Casimir bounds for Cr₄ as a butterfly

All 4 sites are Cr³⁺ (s = 3/2). H = Σ J Sᵢ·Sⱼ over 5 bonds (model values, cm⁻¹):
J = 16 on 1–3, 1–4, 2–3, 2–4
J = 12 on 1–2
Bound E₀, the lowest of its 256 energies, by splitting H into solvable pieces.

Bounds are rounded outwards (lower ones down, upper ones up). Gaps come from the printed bounds.

If H is a sum of pieces, E₀ is at least the sum of their lowest eigenvalues. S(A) sums the spins on the sites A, so S(A)² = Σ s(s+1) + 2Σ Sᵢ·Sⱼ. Two such spins of sizes a and b, coupled to c (written a ⊗ b → c), have S(A)·S(B) = [c(c+1) − a(a+1) − b(b+1)]/2. Images are under the 4 symmetries generated by (3 4) and (1 2).

Minimizing each bond, E₀ ≥ −12×(3/2)×(3/2 + 1) − 4×16×(3/2)×(3/2 + 1) = −285. That would need S₁·S(2,3,4) = −3×3.75 = −11.25, below its minimum −8.25.

A star is a site with some of its neighbours. A linear program shares the couplings among stars:
  6 S₁·S(2,3,4) ≥ −6×(3/2)×(9/2 + 1) = −49.5; likewise S₂·S(1,3,4)
  10 S₁·S(3,4) ≥ −10×(3/2)×(3 + 1) = −60; likewise S₂·S(3,4)
Pairs in several pieces get their full J: 2×6 = 12 on 1–2; 10 + 6 = 16 on 1–3 (and pairs equivalent by symmetry). So E₀ ≥ −2×49.5 − 2×60 = −219. No weights do better: ⟨Sᵢ·Sⱼ⟩ = −2.25 on 1–2; −3 on 1–3, 1–4, 2–3, 2–4 obeys all such inequalities at this energy. But it makes S(1,2,3)² = 11.25 + 2×(−2.25 − 2×3) = −5.25, below its minimum 0.75.

Adding triangles:
  3 S(1,2,3)² ≥ 3×(1/2)×(3/2) = 2.25; likewise S(1,2,4)²
  10 S₃·S(1,2) ≥ −10×(3/2)×(3 + 1) = −60; likewise S₄·S(1,2)
Pairs in several pieces get their full J: 2×6 = 12 on 1–2; 10 + 6 = 16 on 1–3 (and pairs equivalent by symmetry). Subtract the squares' s(s+1) terms, 18×3.75 = 67.5. So E₀ ≥ 2×2.25 − 2×60 − 67.5 = −183. Bicliques such as S(1,2)·S(3,4) gain nothing.

S(A)², S(B)² and S(A)·S(B) commute, so mixed pieces are solvable too, bonded or not:
  16 S(1,2)·S(3,4) + 6 S(1,2)² is least at 3 ⊗ 3 → 0: 16×(−12) + 6×12 = −120
Subtract the squares' s(s+1) terms, 12×3.75 = 45. So E₀ ≥ −120 − 45 = −165.

Any state's mean energy bounds E₀ from above. A collinear state with 3, 4 down frustrates 1–2 and gives −4×36 + 27 = −117. In a coupled state Sᵢ acts as gᵢS(A) (projection theorem), with g = 1 at first. Joining A to B adds the energy K times the product S(A)·S(B), where K = Σ J gᵢgⱼ over the bonds between them:
  Align S(1,2) to 3: g = 1/2, inner bonds 12×2.25 = 27.
  Align S(3,4) to 3: g = 1/2.
  S(1,2) with S(3,4), 3 ⊗ 3 → 0: product (0 − 12 − 12)/2 = −12, K = 4×16×(1/2)×(1/2) = 16, energy −192.
So E₀ ≤ 27 − 192 = −165, with S = 0.

method | certified E₀ | relative gap to −165.00
5 bonds | ≥ −285.00 | 73%
+ 10 stars | ≥ −219.00 | 33%
+ 2 triangles | ≥ −183.00 | 11%
+ 1 biclique | ≥ −183.00 | 11%
1 piece as above | ≥ −165.00 | 0
SDP, ⟨O†O⟩ ≥ 0 for O linear in the spins (3 moments, <0.1 s) | ≥ −195.01 | 18%
SDP, O quadratic (12 moments, <0.1 s) | ≥ −165.0001 | <0.001%
collinear | ≤ −117.00 | 29%
coupled | ≤ −165.00 | 0

The bounds meet: E₀ = −165 cm⁻¹ exactly, and the coupled state minimizes every piece of the last split at once.